Raising a lower bound with T1 and T2 operators, a few at a time: 4 electrons in 4 orbitals of the cation CCC1=[NH+]C1 with its N–C5 bond stretched to 1.90 Å

The cation C₄H₈N⁺ (SMILES CCC1=[NH+]C1, with its heavy atoms numbered from the left), with its N–C5 bond stretched from 1.47 to 1.90 Å. Bond lengths in Å: C3–N 1.26. We keep 4 electrons in 4 localized RHF/6-31G orbitals, and freeze the other 34. Filled in the mean field: 1 = p(N) − p(C5), 2 = π(C3–N). Empty: 3 = π*(C3–N), 4 = σ*(N–C5).

Let a_p and b_p remove an up and a down electron from orbital p, and E_pq = a_p†a_q + b_p†b_q. Then H = Σ h_pq E_pq + ½ Σ (pq|rs) (E_pq E_rs − δ_qr E_ps) is defined by these rounded integrals, with h_pq = h_qp and (pq|rs) = (qp|rs) = (rs|pq). Any others are set to zero. That can drop small repulsion integrals, apart from their mean field, which we add to h. With that and the rounding, this H is only a model of the active space. Energies are in millihartree.
h11 = −2185, h22 = −2156, h33 = −1620, h44 = −1501, h14 = −282, h23 = 259
(11|11) = 554, (11|22) = 470, (11|33) = 409, (11|44) = 432, (22|22) = 528, (22|33) = 484, (22|44) = 354, (33|33) = 538, (33|44) = 344, (44|44) = 556
(12|12) = 22, (13|13) = 12, (14|14) = 112, (23|23) = 141, (24|24) = 8, (34|34) = 5
(11|14) = 98, (11|23) = −100, (22|14) = 97, (22|23) = −73, (33|14) = 59, (33|23) = 30, (44|14) = −55, (44|23) = −25
(12|13) = −14, (12|24) = 10, (12|34) = −8, (13|24) = −8, (13|34) = 6, (14|23) = −62, (24|34) = −5

E₀ is the lowest energy of this finite-basis H for N↑ = 2 up and N↓ = 2 down electrons. Write u_p = a_p†a_p and d_p = b_p†b_p for the occupations. ⟨H⟩ is linear in the moments, the expectation values of normal-ordered products, which make up the reduced density matrices (RDMs). As H is real, we can take the state to be real, so that a product and its adjoint have the same moment. We also average every state over exchanging up and down, so that ⟨d1⟩ = ⟨u1⟩ and so on. Minimizing ⟨H⟩ over all values of the moments that meet a chosen set of necessary conditions is a semidefinite program, and gives a lower bound (the variational 2-RDM method, or bootstrap).

The N-representability conditions that we impose are:
- Sum rules: ⟨(N↑ − 2)X⟩ = ⟨(N↓ − 2)X⟩ = 0, where X is 1, a_p†a_q or b_p†b_q.
- The square O†O has ⟨O†O⟩ ≥ 0 for every real combination O of the operators in a chosen basis, so that their moment matrix ⟨A†B⟩ is positive semidefinite. It has a block for each way of changing N↑ and N↓, up to exchanging them: a†a (with b†b and 1), a†b, aa, ba, a†a†, a†b†, a and a†. Complete blocks give the P (pair), Q (hole pair) and G (particle–hole) conditions.

For a cubic operator O, the three-body terms cancel in the anticommutator {O†, O} = O†O + OO†, which we take as its square. So ⟨{O†, O}⟩ ≥ 0 is one more condition on the same moments (Erdahl). Cubic operators in the basis get blocks of their own, with entries ⟨{A†, B}⟩. The blocks are a†aa (with b†ba) and b†aa, which if complete give the T2 condition, and aaa and baa, which give T1. As in the T2′ condition, block a†aa can also take linear operators L′ and L″, through ⟨(O + L′)†(O + L′) + (O + L″)(O + L″)†⟩ ≥ 0.

This H is small enough to diagonalize, so we do that first. To make a trial state, we take the main kets of the exact lowest state, and optimize and round their amplitudes. This trial state, which we don't normalize, gives an upper bound. In its kets, pq creates the singlet pair a_p†b_q† + a_q†b_p†, and pp creates a_p†b_p†.
ψ = 500|11 22⟩ − 76|11 33⟩ − 61|22 44⟩ − 20|14 22⟩ + 20|14 23⟩ + 11|11 23⟩ + 9|33 44⟩ − 8|12 34⟩ + 7|23 44⟩ − 5|14 33⟩ − 5|22 33⟩ − 3|11 44⟩
Its energy is U ≈ −5810.773, and its correlation energy, counted from its first ket, is 47. The orbitals hold 1.96, 1.94, 0.06 and 0.04 electrons. By the gap we mean U minus the lower bound, and by a gain or loss a rise or fall of the lower bound. We also use E₀ to judge our progress and decide when to stop.

We start with every linear and quadratic operator in the basis. The bound is then −5812.284.

At each step we look for single operators or small groups that would rule out the current minimizer, and shortlist them, mainly by cheap estimates that use ψ. We try each candidate by solving again, and keep the one that raises the bound most per operator. Those that we show or work through are picked afterwards: the winner, and a sample that favours large gains and violations. Choices are made before rounding, and ties or very near ties are broken arbitrarily. Gains, losses and computed bounds follow from the rounded gaps, so a very small gain or loss shows as zero. Moments, matrix entries, weights and other diagnostics are each rounded from unrounded values, so they can disagree in the last digits, or show as zero when small. Numbers are computed in floating point unless they are called proved. Proved bounds are rounded outwards, and the windows between them come from the printed numbers, as do percentages. By the minimizer we mean the optimal moments, taken near their analytic centre if they aren't unique.

The dual solution is a certificate: it writes ⟨H⟩ as the bound plus nonnegative terms, such as weighted squares. A term's slack is its value in ψ, so the slacks add up to the gap and show where the bound, or ψ, falls short. In a tight certificate, an operator's square can therefore have a large weight only if the operator nearly annihilates ψ. A certificate's split into squares isn't unique, so squares that we quote in different places can come from different splits. If a square averages to −v at the minimizer, forcing it up to zero should raise the bound by about kv²/2, where k is its stiffness. A new operator often gains more than that, since it allows other squares too. One extra solve gives the stiffness of every square: 1/k = gᵀ(∇²Φ)⁻¹g, where g is the gradient of that average with respect to the independent moments, and Φ = −μ Σ log det is the interior-point solver's barrier, summed over the blocks and scalar inequalities, at the central path's point with μ = gap/200.

Step 1. The gap is 1.511. We try 23 candidates, and show 7.
Slack in each block or other part of the certificate, leaving out any that rounds to zero: a†a 1.30, a†b 0.09, ba 0.04, a†a† 0.01, a†b† 0.07.
Terms with most slack, taking at most one from each block: the square of a2†a3 + b2†b3 − 0.81 a1†a4 + 1.49 + … with weight 166 has 0.81.
The off-diagonal moments that lower the minimizer's energy most, relative to ψ, are ⟨a2†b2†b3a3⟩ = −0.151 (−0.146 in ψ; coefficient 282 in ⟨H⟩, counting every term with this moment), ⟨d1a1†a4⟩ = −0.038 (−0.035 in ψ; coefficient 392 in ⟨H⟩), ⟨a1†b1†b4a4⟩ = −0.124 (−0.118 in ψ; coefficient 224 in ⟨H⟩) and ⟨a1†b2†b3a4⟩ = 0.057 (0.053 in ψ; coefficient −248 in ⟨H⟩).
add | lowest eigenvector of the enlarged matrix | eigenvalue −v | eigenvector's square in ψ | k | kv²/2 | gain
b1†a4a1, b2†a3a1 | b1†a4a1 + 0.1 b2†a3a1 | −0.00058 | 0.000028 | 310000 | 0.052 | 0.127
b1†a4a1, b2†a3a1, b2†a4a2 | 0.7 b2†a4a2 − 0.6 b1†a4a1 − 0.4 b2†a3a1 | −0.0017 | 0.00010 | 75000 | 0.11 | 0.240
b2†a3a1, b2†a4a2, b4†a3a2 | 0.8 b2†a4a2 + 0.5 b4†a3a2 − 0.3 b2†a3a1 | −0.0017 | 0.00011 | 29000 | 0.042 | 0.041
b3†a3a2, b4†a3a1 | b3†a3a2 + 0.1 b4†a3a1 | −0.00053 | 0.000017 | 580000 | 0.081 | 0.100
b2a3a1, b1a3a2, b2a4a2 | 0.7 b2a3a1 + 0.6 b1a3a2 − 0.4 b2a4a2 | −0.0017 | 0.00010 | 75000 | 0.11 | 0.240
b3a4a1, b4a4a2 | b3a4a1 − 0.1 b4a4a2 | −0.00053 | 0.000017 | 580000 | 0.081 | 0.100
b4a4a1 | b4a4a1 | −0.000060 | 0.00013 | 770000 | 0.001 | 0.004
We keep b1†a4a1, b2†a3a1 and b2†a4a2. The new certificate has b2†a3a1 in the square of b2†a4a2 − 0.86 b1†a4a1 − 0.55 b2†a3a1, with weight 104.

Step 2. The gap is 1.271. We try 23 candidates, and show 9.
The minimizer has ⟨u4⟩ = 0.0226 (0.0212 in ψ). For A = b1a4a1 and B = b3a4a3,
⟨{A†, A}⟩ = 1 − 2⟨u1⟩ − ⟨u4⟩ + ⟨u1u4⟩ + ⟨u1d1⟩ + ⟨u1d4⟩ = −0.00010
⟨{A†, B}⟩ = ⟨a1†b1†b3a3⟩ = −0.015, ⟨{B†, B}⟩ = 1 − 2⟨u3⟩ − ⟨u4⟩ + ⟨u3u4⟩ + ⟨u3d3⟩ + ⟨u3d4⟩ = 0.95
So O = A + 0.02B has ⟨{O†, O}⟩ = −0.00032, against 0.00013 in ψ.
Adding b1a4a1 and b3a4a3 would give the enlarged matrix the lowest eigenvalue −0.00035, whose eigenvector's square has stiffness 1500000, which suggests a gain of 0.092. They gain 0.086, and separately they gain 0.008 and 0.000.
Other candidates:
add | eigenvector | −v | in ψ | k | kv²/2 | gain
b3†b4a1, b3†b1a4, b4†b1a3 | 0.8 b3†b1a4 − 0.6 b3†b4a1 + 0.07 b4†b1a3 | −0.00056 | 0.00023 | 430000 | 0.067 | 0.072
b1†a3a2 | 0.8 b1†a3a2 − 0.5 b2†a4a2 + 0.3 b2†a3a1 + 0.2 b1†a4a1 | −0.0010 | 0.00010 | 200000 | 0.10 | 0.150
b3†a4a1 | b3†a4a1 | −0.00011 | 0.00013 | 850000 | 0.005 | 0.011
b3†a4a3 | 0.9 b3†a4a3 + 0.3 b2†a3a1 − 0.3 b1†a4a1 − 0.2 b2†a4a2 | −0.00092 | 0.00030 | 110000 | 0.047 | 0.055
b4†a3a2 | 0.7 b2†a4a2 + 0.7 b4†a3a2 − 0.3 b2†a3a1 − 0.05 b1†a4a1 | −0.00028 | 0.00010 | 77000 | 0.003 | 0.003
b1a4a1 | b1a4a1 | −0.00010 | 0.00013 | 1300000 | 0.007 | 0.008
b1a4a1, b2a4a2 | b1a4a1 − 0.1 b2a4a2 | −0.00050 | 0.000081 | 1100000 | 0.14 | 0.133
b3a3a2 | b3a3a2 | −0.00011 | 0.00013 | 850000 | 0.005 | 0.011
We keep b1†a3a2, which takes two electrons from π(C3–N) and π*(C3–N) and puts one into p(N) − p(C5). Since b1†a3a2 puts an electron into the nearly full p(N) − p(C5), and its adjoint puts an electron into the nearly full π(C3–N), both nearly annihilate ψ, and its square averages to only 0.0001 there. The new certificate has b1†a3a2 in the square of b1†a3a2 − 0.08 b1†a4a1 + 0.08 b2†a3a1 − 0.08 b2†a4a2, with weight 484.

Step 3. The gap is 1.121. We try 22 candidates, and show 10.
Slack by part: a†a 1.01, a†b 0.01, ba 0.06, a†b† 0.01, b†aa 0.03.
Terms with most slack: the square of a2†a3 + b2†b3 − 0.86 a1†a4 + 1.02 + … with weight 156 has 0.80.
(a) The minimizer has ⟨u4⟩ = 0.0229 (0.0212 in ψ) and ⟨u3⟩ = 0.0295 (0.0279 in ψ). For A = b1a4a3, B = b4a4a2 and C = b4a4a3,
⟨{A†, A}⟩ = 1 − ⟨u1⟩ − ⟨u3⟩ − ⟨u4⟩ + ⟨u1d3⟩ + ⟨u1d4⟩ + ⟨u3u4⟩ = 0.0039
⟨{A†, B}⟩ = ⟨a1†b3†b2a4⟩ = −0.0119, ⟨{B†, B}⟩ = 1 − ⟨u2⟩ − 2⟨u4⟩ + ⟨u2u4⟩ + ⟨u2d4⟩ + ⟨u4d4⟩ = 0.039
⟨{A†, C}⟩ = −⟨a1†a4⟩ + ⟨d3a1†a4⟩ + ⟨d4a1†a4⟩ = 0.040, ⟨{B†, C}⟩ = −⟨a2†a3⟩ + ⟨u4a2†a3⟩ + ⟨d4a2†a3⟩ = −0.019, ⟨{C†, C}⟩ = 1 − ⟨u3⟩ − 2⟨u4⟩ + ⟨u3u4⟩ + ⟨u3d4⟩ + ⟨u4d4⟩ = 0.95
So O = A + 0.3B − 0.04C has ⟨{O†, O}⟩ = −0.0010, against 0.00011 in ψ.
Adding b4a4a2, b1a4a3 and b4a4a3 would give eigenvalue −0.00085 and stiffness 140000, so we expect 0.051. They gain 0.117, though none of them helps alone.
(b) The minimizer has ⟨u3d3⟩ = 0.0240 (0.0225 in ψ) and ⟨u3d4⟩ = 0.0047 (0.0038 in ψ). For A = b3†a4a3, B = b4†a4a1 and C = b2†a3a1,
⟨{A†, A}⟩ = ⟨u3⟩ + ⟨u3u4⟩ − ⟨u3d3⟩ − ⟨u3d4⟩ = 0.0030
⟨{A†, B}⟩ = −⟨a1†b3†b4a3⟩ = 0.0007, ⟨{B†, B}⟩ = ⟨u4⟩ + ⟨u1u4⟩ − ⟨u1d4⟩ − ⟨u4d4⟩ = 0.0008
⟨{A†, C}⟩ = ⟨a1†b3†b2a4⟩ = −0.0119, ⟨{B†, C}⟩ = −⟨a2†b4†b3a4⟩ = 0.0002, ⟨{C†, C}⟩ = ⟨u2⟩ + ⟨u1u3⟩ − ⟨u1d2⟩ − ⟨u2d3⟩ = 0.040
So O = A − 0.5B + 0.3C has ⟨{O†, O}⟩ = −0.0011, against 0.00036 in ψ.
Adding b3†a4a3 and b4†a4a1 would give eigenvalue −0.0011 and stiffness 34000, so we expect 0.021. They gain 0.035, and separately they gain 0.026 and 0.012.
Gains from other candidates: b2†a2a1 → 0.020; b3†a3a1 → 0.007; b3†a3a1 and b3†a4a2 → 0.015; b3†a3a1, b3†a4a2 and b3†a4a3 → 0.062; b3†a4a2, b3†a4a3 and b4†a4a1 → 0.045; b3†a4a3 → 0.026; b4†a4a1 → 0.012; b4a4a1 → 0.001.
We keep b4a4a2, b1a4a3 and b4a4a3. The new certificate has b4a4a3 in the square of b1a4a3 + 0.29 b4a4a2 − 0.03 b4a4a3, with weight 341.

Step 4. The gap is 1.004. We try 22 candidates, and show 7.
(a) The minimizer has ⟨a1†a3†a4a2⟩ = 0.0165 (0.0155 in ψ; coefficient 216 in ⟨H⟩) and ⟨u2d4⟩ = 0.0184 (0.0176 in ψ). For A = b2†a4a2, B = b2†a3a1 and C = b3†a2a1,
⟨{A†, A}⟩ = ⟨u2⟩ + ⟨u2u4⟩ − ⟨u2d2⟩ − ⟨u2d4⟩ = 0.00686
⟨{A†, B}⟩ = ⟨a1†a3†a4a2⟩ = 0.01651, ⟨{B†, B}⟩ = ⟨u2⟩ + ⟨u1u3⟩ − ⟨u1d2⟩ − ⟨u2d3⟩ = 0.03974
⟨{A†, C}⟩ = ⟨a1†b2†b3a4⟩ = 0.0564, ⟨{B†, C}⟩ = −⟨a2†b2†b3a3⟩ = 0.1505, ⟨{C†, C}⟩ = ⟨u3⟩ + ⟨u1u2⟩ − ⟨u1d3⟩ − ⟨u2d3⟩ = 0.95
So O = A − 0.47B + 0.016C has ⟨{O†, O}⟩ = −0.00010, against 0.000081 in ψ.
Adding b3†a2a1 would give eigenvalue −0.00010 and stiffness 4300000, so we expect 0.022. It gains 0.024.
(b) The minimizer has ⟨u3⟩ = 0.0298 (0.0279 in ψ) and ⟨u4⟩ = 0.0222 (0.0212 in ψ). For A = b1a4a3, B = b4a4a2, C = b4a2a1 and D = b4a4a3,
⟨{A†, A}⟩ = 1 − ⟨u1⟩ − ⟨u3⟩ − ⟨u4⟩ + ⟨u1d3⟩ + ⟨u1d4⟩ + ⟨u3u4⟩ = 0.004691
⟨{A†, B}⟩ = ⟨a1†b3†b2a4⟩ = −0.01191, ⟨{B†, B}⟩ = 1 − ⟨u2⟩ − 2⟨u4⟩ + ⟨u2u4⟩ + ⟨u2d4⟩ + ⟨u4d4⟩ = 0.0389
⟨{A†, C}⟩ = 0, ⟨{B†, C}⟩ = ⟨a1†a4⟩ − ⟨u2a1†a4⟩ − ⟨d4a1†a4⟩ = −0.00233, ⟨{C†, C}⟩ = 1 − ⟨u1⟩ − ⟨u2⟩ − ⟨u4⟩ + ⟨u1u2⟩ + ⟨u1d4⟩ + ⟨u2d4⟩ = 0.0048
⟨{A†, D}⟩ = −⟨a1†a4⟩ + ⟨d3a1†a4⟩ + ⟨d4a1†a4⟩ = 0.0377, ⟨{B†, D}⟩ = −⟨a2†a3⟩ + ⟨u4a2†a3⟩ + ⟨d4a2†a3⟩ = −0.0210, ⟨{C†, D}⟩ = ⟨a1†a2†a4a3⟩ = −0.0387, ⟨{D†, D}⟩ = 1 − ⟨u3⟩ − 2⟨u4⟩ + ⟨u3u4⟩ + ⟨u3d4⟩ + ⟨u4d4⟩ = 0.948
So O = A + 0.27B − 0.2C − 0.04D has ⟨{O†, O}⟩ = −0.00013, against 0.000010 in ψ.
Adding b4a2a1 would give eigenvalue −0.00011 and stiffness 4600000, so we expect 0.028. It gains 0.035.
Gains from other candidates: b2†a4a3 → 0.020; b3†a3a1, b3†a4a2 and b3†a4a3 → 0.038; b1a3a1 → 0.033; b3a4a1 → 0.011; b3a3a2 → 0.002.
We keep b4a2a1, which takes three electrons from p(N) − p(C5), π(C3–N) and σ*(N–C5). Since b4a2a1 takes an electron from the nearly empty σ*(N–C5), and its adjoint puts an electron into the nearly full p(N) − p(C5), both nearly annihilate ψ, and its square averages to only 0.0047 there. The new certificate has b4a2a1 in the square of b1a4a3 + 0.27 b4a4a2 − 0.15 b4a2a1 − 0.04 b4a4a3, with weight 387.

Step 5. The gap is 0.969. We try 23 candidates, and show 10.
(a) The minimizer has ⟨u3⟩ = 0.0297 (0.0279 in ψ) and ⟨u4⟩ = 0.0223 (0.0212 in ψ). For A = b4a3a1, B = b4a4a2 and C = b4a4a3,
⟨{A†, A}⟩ = 1 − ⟨u1⟩ − ⟨u3⟩ − ⟨u4⟩ + ⟨u1u3⟩ + ⟨u1d4⟩ + ⟨u3d4⟩ = 0.00754
⟨{A†, B}⟩ = ⟨a1†a3†a4a2⟩ = 0.01648, ⟨{B†, B}⟩ = 1 − ⟨u2⟩ − 2⟨u4⟩ + ⟨u2u4⟩ + ⟨u2d4⟩ + ⟨u4d4⟩ = 0.0389
⟨{A†, C}⟩ = ⟨a1†a4⟩ − ⟨u3a1†a4⟩ − ⟨d4a1†a4⟩ = −0.0375, ⟨{B†, C}⟩ = −⟨a2†a3⟩ + ⟨u4a2†a3⟩ + ⟨d4a2†a3⟩ = −0.022, ⟨{C†, C}⟩ = 1 − ⟨u3⟩ − 2⟨u4⟩ + ⟨u3u4⟩ + ⟨u3d4⟩ + ⟨u4d4⟩ = 0.95
So O = A − 0.4B + 0.03C has ⟨{O†, O}⟩ = −0.00029, against 0.000084 in ψ.
Adding b4a3a1 would give eigenvalue −0.00026 and stiffness 350000, so we expect 0.012. It gains 0.015.
(b) The minimizer has ⟨u2d4⟩ = 0.0184 (0.0176 in ψ) and ⟨a1†a3†a4a2⟩ = 0.0165 (0.0155 in ψ; coefficient 216 in ⟨H⟩). For A = b2†a4a2, B = b4†a3a2 and C = b2†a3a1,
⟨{A†, A}⟩ = ⟨u2⟩ + ⟨u2u4⟩ − ⟨u2d2⟩ − ⟨u2d4⟩ = 0.00687
⟨{A†, B}⟩ = −⟨a2†b3†b4a4⟩ = −0.00041, ⟨{B†, B}⟩ = ⟨u4⟩ + ⟨u2u3⟩ − ⟨u2d4⟩ − ⟨u3d4⟩ = 0.0001
⟨{A†, C}⟩ = ⟨a1†a3†a4a2⟩ = 0.0165, ⟨{B†, C}⟩ = −⟨a1†b4†b2a2⟩ = 0.0002, ⟨{C†, C}⟩ = ⟨u2⟩ + ⟨u1u3⟩ − ⟨u1d2⟩ − ⟨u2d3⟩ = 0.0395
So O = A + 0.9B − 0.4C has ⟨{O†, O}⟩ = −0.00081, against 0.00020 in ψ.
Adding b4†a3a2 would give eigenvalue −0.00045 and stiffness 110000, so we expect 0.011. It gains 0.037.
(c) The minimizer has ⟨u3⟩ = 0.0297 (0.0279 in ψ) and ⟨u4⟩ = 0.0223 (0.0212 in ψ). For A = b3a4a1 and B = b4a4a2,
⟨{A†, A}⟩ = 1 − ⟨u1⟩ − ⟨u3⟩ − ⟨u4⟩ + ⟨u1u4⟩ + ⟨u1d3⟩ + ⟨u3d4⟩ = 0.00046
⟨{A†, B}⟩ = ⟨a1†b3†b4a2⟩ = 0.00494, ⟨{B†, B}⟩ = 1 − ⟨u2⟩ − 2⟨u4⟩ + ⟨u2u4⟩ + ⟨u2d4⟩ + ⟨u4d4⟩ = 0.039
So O = A − 0.1B has ⟨{O†, O}⟩ = −0.00014, against 0.000021 in ψ.
Adding b3a4a1 would give eigenvalue −0.00022 and stiffness 410000, so we expect 0.010. It gains 0.022.
Gains from other candidates: b2†a4a3 → 0.023; b3†a2a1 → 0.026; b3†a3a1 → 0.002; b4†a4a1 → 0.013; b1a2a1, b1a3a1 and b4a3a1 → 0.078; b1a2a1, b4a3a1 and b2a4a1 → 0.042; b4a3a1 and b1a4a2 → 0.049.
We keep b4†a3a2, which takes two electrons from π(C3–N) and π*(C3–N) and puts one into σ*(N–C5).

Step 6. The gap is 0.932. We try 22 candidates, and show 10.
(a) The minimizer has ⟨a1†a3†a4a2⟩ = 0.0164 (0.0155 in ψ; coefficient 216 in ⟨H⟩) and ⟨u2d4⟩ = 0.0183 (0.0176 in ψ). For A = b2†a4a2, B = b2†a3a1 and C = b3†a2a1,
⟨{A†, A}⟩ = ⟨u2⟩ + ⟨u2u4⟩ − ⟨u2d2⟩ − ⟨u2d4⟩ = 0.00680
⟨{A†, B}⟩ = ⟨a1†a3†a4a2⟩ = 0.01644, ⟨{B†, B}⟩ = ⟨u2⟩ + ⟨u1u3⟩ − ⟨u1d2⟩ − ⟨u2d3⟩ = 0.03971
⟨{A†, C}⟩ = ⟨a1†b2†b3a4⟩ = 0.0556, ⟨{B†, C}⟩ = −⟨a2†b2†b3a3⟩ = 0.1502, ⟨{C†, C}⟩ = ⟨u3⟩ + ⟨u1u2⟩ − ⟨u1d3⟩ − ⟨u2d3⟩ = 0.95
So O = A − 0.5B + 0.02C has ⟨{O†, O}⟩ = −0.00011, against 0.000087 in ψ.
Adding b3†a2a1 would give eigenvalue −0.00014 and stiffness 2700000, so we expect 0.026. It gains 0.037.
(b) The minimizer has ⟨u3⟩ = 0.0297 (0.0279 in ψ) and ⟨u4⟩ = 0.0220 (0.0212 in ψ). For A = b4a3a1, B = b2a3a2, C = b4a4a2 and D = b4a4a3,
⟨{A†, A}⟩ = 1 − ⟨u1⟩ − ⟨u3⟩ − ⟨u4⟩ + ⟨u1u3⟩ + ⟨u1d4⟩ + ⟨u3d4⟩ = 0.00758
⟨{A†, B}⟩ = ⟨a1†b4†b2a2⟩ = 0.00041, ⟨{B†, B}⟩ = 1 − 2⟨u2⟩ − ⟨u3⟩ + ⟨u2u3⟩ + ⟨u2d2⟩ + ⟨u2d3⟩ = 0.0002
⟨{A†, C}⟩ = ⟨a1†a3†a4a2⟩ = 0.01644, ⟨{B†, C}⟩ = ⟨a2†b3†b4a4⟩ = 0.0002, ⟨{C†, C}⟩ = 1 − ⟨u2⟩ − 2⟨u4⟩ + ⟨u2u4⟩ + ⟨u2d4⟩ + ⟨u4d4⟩ = 0.0389
⟨{A†, D}⟩ = ⟨a1†a4⟩ − ⟨u3a1†a4⟩ − ⟨d4a1†a4⟩ = −0.037, ⟨{B†, D}⟩ = −⟨a2†b2†b4a4⟩ = 0.005, ⟨{C†, D}⟩ = −⟨a2†a3⟩ + ⟨u4a2†a3⟩ + ⟨d4a2†a3⟩ = −0.022, ⟨{D†, D}⟩ = 1 − ⟨u3⟩ − 2⟨u4⟩ + ⟨u3u4⟩ + ⟨u3d4⟩ + ⟨u4d4⟩ = 0.95
So O = A − 0.8B − 0.4C + 0.03D has ⟨{O†, O}⟩ = −0.00083, against 0.00010 in ψ.
Adding b4a3a1 and b2a3a2 would give eigenvalue −0.00076 and stiffness 63000, so we expect 0.018. They gain 0.027, and separately they gain 0.017 and 0.007.
Gains from other candidates: b2†a4a3 → 0.026; b2†a4a3 and b4†a4a1 → 0.044; b3†a4a2 → 0.007; b1a2a1, b4a3a1 and b2a3a2 → 0.044; b4a3a1 → 0.017; b4a3a1 and b1a4a2 → 0.041; b3a4a1 → 0.006; b2a3a2 → 0.007.
We keep b3†a2a1, which takes two electrons from p(N) − p(C5) and π(C3–N) and puts one into π*(C3–N). The new certificate has b3†a2a1 in the square of b2†a4a2 + 0.56 b1†a3a2 − 0.4 b2†a3a1 + 0.015 b3†a2a1 + …, with weight 276, and its cross terms with b3†a2a1 supply 4.8 of the coefficient 24 of ⟨a1†b1†b3a3⟩ in ⟨H⟩.

Step 7. The gap is 0.895. We try 31 candidates, and show 10.
(a) The minimizer has ⟨u1d3⟩ = 0.0255 (0.0243 in ψ) and ⟨u3d3⟩ = 0.0238 (0.0225 in ψ). For A = b3†a3a1, B = b1†a3a2 and C = b3†a4a2,
⟨{A†, A}⟩ = ⟨u3⟩ + ⟨u1u3⟩ − ⟨u1d3⟩ − ⟨u3d3⟩ = 0.00676
⟨{A†, B}⟩ = −⟨a1†b1†b3a2⟩ = −0.00025, ⟨{B†, B}⟩ = ⟨u1⟩ − ⟨u1d2⟩ − ⟨u1d3⟩ + ⟨u2u3⟩ = 0.00016
⟨{A†, C}⟩ = ⟨a1†a3†a4a2⟩ = 0.01639, ⟨{B†, C}⟩ = −⟨a1†b4†b3a3⟩ = 0.00027, ⟨{C†, C}⟩ = ⟨u3⟩ + ⟨u2u4⟩ − ⟨u2d3⟩ − ⟨u3d4⟩ = 0.0399
So O = A + 0.9B − 0.4C has ⟨{O†, O}⟩ = −0.00048, against 0.00030 in ψ.
Adding b3†a3a1 and b3†a4a2 would give eigenvalue −0.00041 and stiffness 100000, so we expect 0.008. They gain 0.045, and separately they gain 0.002 and 0.010.
(b) The minimizer has ⟨u3⟩ = 0.0293 (0.0279 in ψ) and ⟨u4⟩ = 0.0225 (0.0212 in ψ). For A = b2a3a2, B = b1a4a3, C = b4a4a2 and D = b4a4a3,
⟨{A†, A}⟩ = 1 − 2⟨u2⟩ − ⟨u3⟩ + ⟨u2u3⟩ + ⟨u2d2⟩ + ⟨u2d3⟩ = 0.00012
⟨{A†, B}⟩ = −⟨a1†b4†b2a2⟩ = −0.00018, ⟨{B†, B}⟩ = 1 − ⟨u1⟩ − ⟨u3⟩ − ⟨u4⟩ + ⟨u1d3⟩ + ⟨u1d4⟩ + ⟨u3u4⟩ = 0.00481
⟨{A†, C}⟩ = ⟨a2†b3†b4a4⟩ = 0.00008, ⟨{B†, C}⟩ = ⟨a1†b3†b2a4⟩ = −0.01196, ⟨{C†, C}⟩ = 1 − ⟨u2⟩ − 2⟨u4⟩ + ⟨u2u4⟩ + ⟨u2d4⟩ + ⟨u4d4⟩ = 0.0389
⟨{A†, D}⟩ = −⟨a2†b2†b4a4⟩ = 0.0071, ⟨{B†, D}⟩ = −⟨a1†a4⟩ + ⟨d3a1†a4⟩ + ⟨d4a1†a4⟩ = 0.0378, ⟨{C†, D}⟩ = −⟨a2†a3⟩ + ⟨u4a2†a3⟩ + ⟨d4a2†a3⟩ = −0.021, ⟨{D†, D}⟩ = 1 − ⟨u3⟩ − 2⟨u4⟩ + ⟨u3u4⟩ + ⟨u3d4⟩ + ⟨u4d4⟩ = 0.95
So O = A + 0.9B + 0.3C − 0.04D has ⟨{O†, O}⟩ = −0.00048, against 0.00011 in ψ.
Adding b2a3a2 would give eigenvalue −0.00032 and stiffness 100000, so we expect 0.005. It gains 0.006.
Gains from other candidates: b2†a2a1, b2†a4a3 and b3†a4a2 → 0.061; b2†a4a3 → 0.017; b3†a3a1, b3†a4a2 and b3†a4a3 → 0.051; b3†a4a3 → 0.003; b3a3a1, b1a4a1 and b3a4a2 → 0.003; b4a3a1 → 0.009; b2a4a1 → 0.000; b3a4a1 → 0.007.
We keep b3†a3a1 and b3†a4a2.

Step 8. The gap is 0.850. We try 23 candidates, and show 9.
(a) The minimizer has ⟨u4d4⟩ = 0.0158 (0.0148 in ψ) and ⟨u1d4⟩ = 0.0066 (0.0061 in ψ). For A = b4†a4a1, B = b3†a4a2 and C = b3†a2a1,
⟨{A†, A}⟩ = ⟨u4⟩ + ⟨u1u4⟩ − ⟨u1d4⟩ − ⟨u4d4⟩ = 0.000478
⟨{A†, B}⟩ = −⟨a1†b3†b4a2⟩ = −0.00453, ⟨{B†, B}⟩ = ⟨u3⟩ + ⟨u2u4⟩ − ⟨u2d3⟩ − ⟨u3d4⟩ = 0.0399
⟨{A†, C}⟩ = −⟨a2†b4†b3a4⟩ = 0.0002, ⟨{B†, C}⟩ = −⟨u2a1†a4⟩ + ⟨d3a1†a4⟩ = 0.036, ⟨{C†, C}⟩ = ⟨u3⟩ + ⟨u1u2⟩ − ⟨u1d3⟩ − ⟨u2d3⟩ = 0.95
So O = A + 0.12B − 0.005C has ⟨{O†, O}⟩ = −0.000056, against 0.0000074 in ψ.
Adding b4†a4a1 would give eigenvalue −0.000088 and stiffness 680000, so we expect 0.003. It gains 0.016.
(b) The minimizer has ⟨u4⟩ = 0.0226 (0.0212 in ψ) and ⟨u3⟩ = 0.0292 (0.0279 in ψ). For A = b1a4a3, B = b4a3a1, C = b4a4a2 and D = b4a4a3,
⟨{A†, A}⟩ = 1 − ⟨u1⟩ − ⟨u3⟩ − ⟨u4⟩ + ⟨u1d3⟩ + ⟨u1d4⟩ + ⟨u3u4⟩ = 0.00491
⟨{A†, B}⟩ = −⟨a1†b4†b1a4⟩ = −0.00576, ⟨{B†, B}⟩ = 1 − ⟨u1⟩ − ⟨u3⟩ − ⟨u4⟩ + ⟨u1u3⟩ + ⟨u1d4⟩ + ⟨u3d4⟩ = 0.00828
⟨{A†, C}⟩ = ⟨a1†b3†b2a4⟩ = −0.01184, ⟨{B†, C}⟩ = ⟨a1†a3†a4a2⟩ = 0.01651, ⟨{C†, C}⟩ = 1 − ⟨u2⟩ − 2⟨u4⟩ + ⟨u2u4⟩ + ⟨u2d4⟩ + ⟨u4d4⟩ = 0.03854
⟨{A†, D}⟩ = −⟨a1†a4⟩ + ⟨d3a1†a4⟩ + ⟨d4a1†a4⟩ = 0.0390, ⟨{B†, D}⟩ = ⟨a1†a4⟩ − ⟨u3a1†a4⟩ − ⟨d4a1†a4⟩ = −0.0400, ⟨{C†, D}⟩ = −⟨a2†a3⟩ + ⟨u4a2†a3⟩ + ⟨d4a2†a3⟩ = −0.0194, ⟨{D†, D}⟩ = 1 − ⟨u3⟩ − 2⟨u4⟩ + ⟨u3u4⟩ + ⟨u3d4⟩ + ⟨u4d4⟩ = 0.948
So O = A − 0.9B + 0.7C − 0.07D has ⟨{O†, O}⟩ = −0.00046, against 0.00040 in ψ.
Adding b4a3a1 would give eigenvalue −0.00028 and stiffness 300000, so we expect 0.012. It gains 0.002.
Gains from other candidates: b2†a2a1 → 0.013; b3†a4a3 → 0.006; b1a2a1, b4a3a1 and b2a4a1 → 0.028; b1a3a1 → 0.002; b2a3a1, b2a4a2 and b2a4a3 → 0.000; b4a3a1, b2a4a1 and b1a4a2 → 0.017; b4a3a1 and b1a4a2 → 0.009.
We keep b4†a4a1, which takes two electrons from p(N) − p(C5) and σ*(N–C5) and puts one into σ*(N–C5). The new certificate has b4†a4a1 in the square of b4†a4a1 − 0.56 b1†a3a2 + 0.31 b1†a4a1 + 0.21 b3†a3a1 + …, with weight 280, and its cross terms with b4†a4a1 supply −176 of the coefficient −220 of ⟨d4a1†a4⟩ in ⟨H⟩.

Step 9. The gap is 0.834. We try 15 candidates, and show 7.
Terms with most slack: the square of a2†a3 + b2†b3 − 0.72 a1†a4 + 0.91 + … with weight 159 has 0.68.
Gains from some candidates: b2†a2a1 → 0.013; b3†a4a3 → 0.012; b1a2a1, b1a3a1 and b4a3a1 → 0.017; b4a3a1 → 0.004; b4a3a1 and b1a4a2 → 0.015; b2a4a1 → 0.001; b1a4a2 → 0.013.
A larger group can help where its members can't. So when progress is slow, we may also add many of a block's operators at once, and repeatedly drop those that the certificate needs least. Of the groups along the way that are small enough for one step (never over 14) and keep over 15% of the gain that the pruning starts with, we take the one that gains most per operator. Blocks that are hardly violated or lack fewer than four operators are left out. A dash means that the operators added gain too little to be worth pruning, or that pruning left no such group. In block a†aa the pruning starts from only 64 of the missing operators.
block | lowest eigenvalue if complete | missing operators | gain from all | group left by pruning | its gain | per operator
a†aa | −0.0017 | 96 | 0.724 | – | – | –
b†aa | −0.00081 | 15 | 0.053 | b2†a2a1, b3†a4a3 | 0.028 | 0.014
baa | −0.00081 | 20 | 0.053 | b1a2a1, b1a3a1, b1a4a2 | 0.017 | 0.0057
We keep b2†a2a1 and b3†a4a3.

At steps 3, 4 and 8 we also tried adding many operators at once and pruning them, but got no better small group. With 15 operators added, the bound is −5811.579 and the gap is 0.806. We stop here, after trying two more steps and undoing them, because they gain little per operator. The first one's best candidate, b1a4a2, would gain only 0.008. Adding many operators at once and pruning them gives no better small group.

To judge what completing one block would gain, we can add up kv²/2 over the negative eigenvectors that it would have at the last minimizer:
block | lowest eigenvalue | Σ kv²/2 | gain
a†aa | −0.0016 | 0.57 | 0.696
b†aa | −0.00063 | 0.030 | 0.025
aaa | 0 | 0 | 0.000
baa | −0.00063 | 0.030 | 0.025
Completing every cubic block would leave a gap of 0.109.

A cheaper search takes the candidate with the highest score per operator at each step, without trying the others. Let −v be the lowest eigenvalue that the candidate's block would have at the minimizer, and s the average in ψ of that eigenvector's square. From the same start, each score picks up to 13 operators, and stops sooner if it finds no candidate that fits. These are its picks, and the gap after each:
By the violation v: b2†a3a1, b2†a4a2 and b4†a3a2 → 1.470; b1†a4a1 → 1.268; b1†a3a2 → 1.111; b4†a4a1 → 1.088; b2†a2a1 → 1.060; b3†a2a1 → 1.032; b3†a4a2 → 0.973; b3†a3a1 → 0.895; b3†a4a3 → 0.856; b2†a4a3 → 0.852.
By the relative violation v/(v + s): b1†a4a2 and b2†a3a2 → 1.447; b2†a4a1 → 1.182; b4†a2a1 → 1.166; b4†a3a2 → 1.161; b4†a4a1 → 1.153; b2†a4a3 → 1.150; b2†a2a1 → 1.139; b3†a3a1 → 1.134; b3†a4a2 → 1.054; b3†a4a1 → 1.044; b3†a3a2 → 1.041; b4†a4a2 → 1.019.
By their product v²/(v + s): b2†a3a1, b2†a4a2 and b4†a3a2 → 1.470; b1†a4a1 → 1.268; b1†a3a2 → 1.111; b2†a4a3, b3†a4a3 and b4†a4a1 → 1.022; b2†a2a1 and b3†a4a2 → 0.923; b3†a2a1 → 0.857; b3†a3a1 → 0.852.
By the estimate kv²/2, capped at gap × v/(v + s): b3†a3a2 and b4†a3a1 → 1.411; b3†a4a1 → 1.246; b2†a4a1 → 1.184; b1†a4a2 → 1.146; b2†a3a2 → 1.117; b4†a4a2 → 1.101; b4†a2a1 → 1.086; b1†a2a1 → 0.907; b1†a4a3 → 0.869; b4†a4a3 → 0.841; b3†a3a1 and b3†a4a2 → 0.836.
The search above left 0.834 after 13 operators.

The sum-of-squares certificate for the conditions that we chose, rounded to rational numbers and verified in exact arithmetic, proves E₀ ≥ −5811.580. These are some of its main squares:
weight | operator | slack
417 | b3a3 + 0.19 b3a2 + 0.19 b2a3 + 0.15 b2a2 + … | 0.03
136 | a2†a3 + 0.98 b2†b3 − 0.88 b1†b4 + 1.11 + … | 0.66
353 | b1a4a3 + 0.28 b4a4a2 − 0.14 b4a2a1 − 0.04 b4a4a3 | 0.002
290 | b4†a4a1 − 0.56 b1†a3a2 + 0.39 b3†a3a1 + 0.1 b2†a3a1 + … | 0.0004
127 | b3†a3a1 − 0.53 b1†a4a1 + 0.44 b1†a3a2 − 0.41 b2†a4a2 + … | 0.002
96 | b2†a4a2 − 0.84 b1†a3a2 − 0.57 b2†a3a1 + 0.57 b2†a2a1 + … | 0.001
To see why b3a3 and b2a2 go together, note that b3a3|11 33⟩ = b2a2|11 22⟩. These kets have amplitudes −76 and 500 in ψ, so they cancel in b3a3 + 0.15 b2a2. Its square averages to 0.00059 in ψ, against 0.023 for b3a3 alone.

With the trial state, we have proved −5811.580 ≤ E₀ ≤ −5810.773, a window of 0.807, or 1.7% of ψ's correlation energy. Our earlier diagonalization gave E₀ ≈ −5810.779, so the lower bound is off by 0.801 and the upper by 0.006.